Inner projections for two electrons on a sphere around a magnetic monopole

Two electrons on a sphere that is pierced evenly by four flux quanta have H = ½(π₁² + π₂²) + V, with V = 20/r along the chord r, for unit radius. For a radius of 20 bohr the energy is E/400 hartree. The π are kinetic momenta, every Landau level is kept, and there is no Zeeman term. E is the lowest level with total angular momentum 0, whose states are spatially symmetric.

Bounds are rounded outwards (lower ones down, upper ones up). Gaps come from the printed numbers.

Write the state as f(r) times the free state in the lowest Landau level. On f, H = 2 + K + V, and means ⟨…⟩ have the weight r⁹ on [0, 2]. Here Krᵏ = ¼k(k + 10) rᵏ − k(k + 8) rᵏ⁻², so Kr = −9/r + (11/4)r and Kr² = −20 + 6r². Its levels are 0, 6, 14, 24, … ⟨Krᵏ⟩ = 0 and ⟨r⟩ = 20/11 give ⟨r⁻¹⟩ = 5/9, ⟨r²⟩ = 10/3, ⟨r³⟩ = 80/13, ⟨r⁴⟩ = 80/7 and ⟨r⁵⟩ = 64/3.

Schwarz's inequality gives V ≥ |g⟩⟨g|/⟨g²/V⟩ for any g. Choosing g = (K − ε)f makes this weaker repulsion solvable: it lifts as many of K's levels above ε as the quadratic form G = ⟨fg⟩ + ⟨g²/V⟩ has negative directions. Try f = 1 + (20/9)r, with Kf = −20/r + (55/9)r and 1/V = r/20:
⟨f²⟩ = ⟨1 + (40/9)r + (400/81)r²⟩ = 1 + 800/99 + 4000/243 = 68273/2673
⟨f Kf⟩ = ⟨−20/r − 400/9 + (55/9)r + (1100/81)r²⟩ = −100/9 − 400/9 + 100/9 + 11000/243 = 200/243
⟨rf²⟩ = ⟨r + (40/9)r² + (400/81)r³⟩ = 20/11 + 400/27 + 32000/1053 = 544660/11583
⟨rf Kf⟩ = ⟨−20 − (400/9)r + (55/9)r² + (1100/81)r³⟩ = −20 − 8000/99 + 550/27 + 88000/1053 = 36290/11583
⟨r(Kf)²⟩ = ⟨400/r − (2200/9)r + (3025/81)r³⟩ = 2000/9 − 4000/9 + 242000/1053 = 8000/1053.
So G ≈ 1.2029 − 25.855ε + 2.3511ε², negative from 0.047 to 10.950. K's next level is 6, so this proves only E − 2 ≥ 6. This f has the exact cusp, so (K + V)f = 400/9 + (55/9)r, with mean 10.97799 and variance 0.363. Temple's bound would need a mean below the free level 6.

At ε = 10.932, two levels must be lifted:
f = 1 + 0.5r − 0.56r²
g = −4.5/r + 0.268 − 4.091r + 2.76192r²
⟨fg⟩ ≈ −0.2868
⟨g²/V⟩ ≈ 0.1160;
f = 1 − 0.49r + 1.5r²
g = 4.41/r − 40.932 + 4.00918r − 7.398r²
⟨fg⟩ ≈ ⟨4.41/r − 43.0929 + 30.68086r − 70.7605r² + 9.63879r³ − 11.097r⁴⟩ ≈ −288.2351
⟨g²/V⟩ ≈ ⟨0.972405/r − 18.05101 + 85.53948r − 19.67289r² + 31.08517r³ − 2.965991r⁴ + 2.73652r⁵⟩ ≈ 288.2146.
G ≈ [[−0.1708, −0.000573], [−0.000573, −0.0205]] is negative definite, so E − 2 ≥ 10.932. Bazley's projection on 1, 2, 4, 8 and 16 of K's eigenfunctions gives 6.000, 10.932759, 10.93277262, 10.932773149 and 10.932773158.

Building f from the first n of 1, r, r², …, with Rayleigh–Ritz in the same, encloses E − 2. Gaps are relative to V's shift of this level, about 10.9.
n | lower | upper | gap | time
2 | 10.9320 | 10.9358 | 0.035% | 10 ms
3 | 10.932765 | 10.932783 | 0.00017% | 10 ms
4 | 10.9327731565 | 10.9327731592 | 2.5×10⁻⁸% | 10 ms
So, with Bazley's lower bound, 12.932773158 ≤ E ≤ 12.9327731592.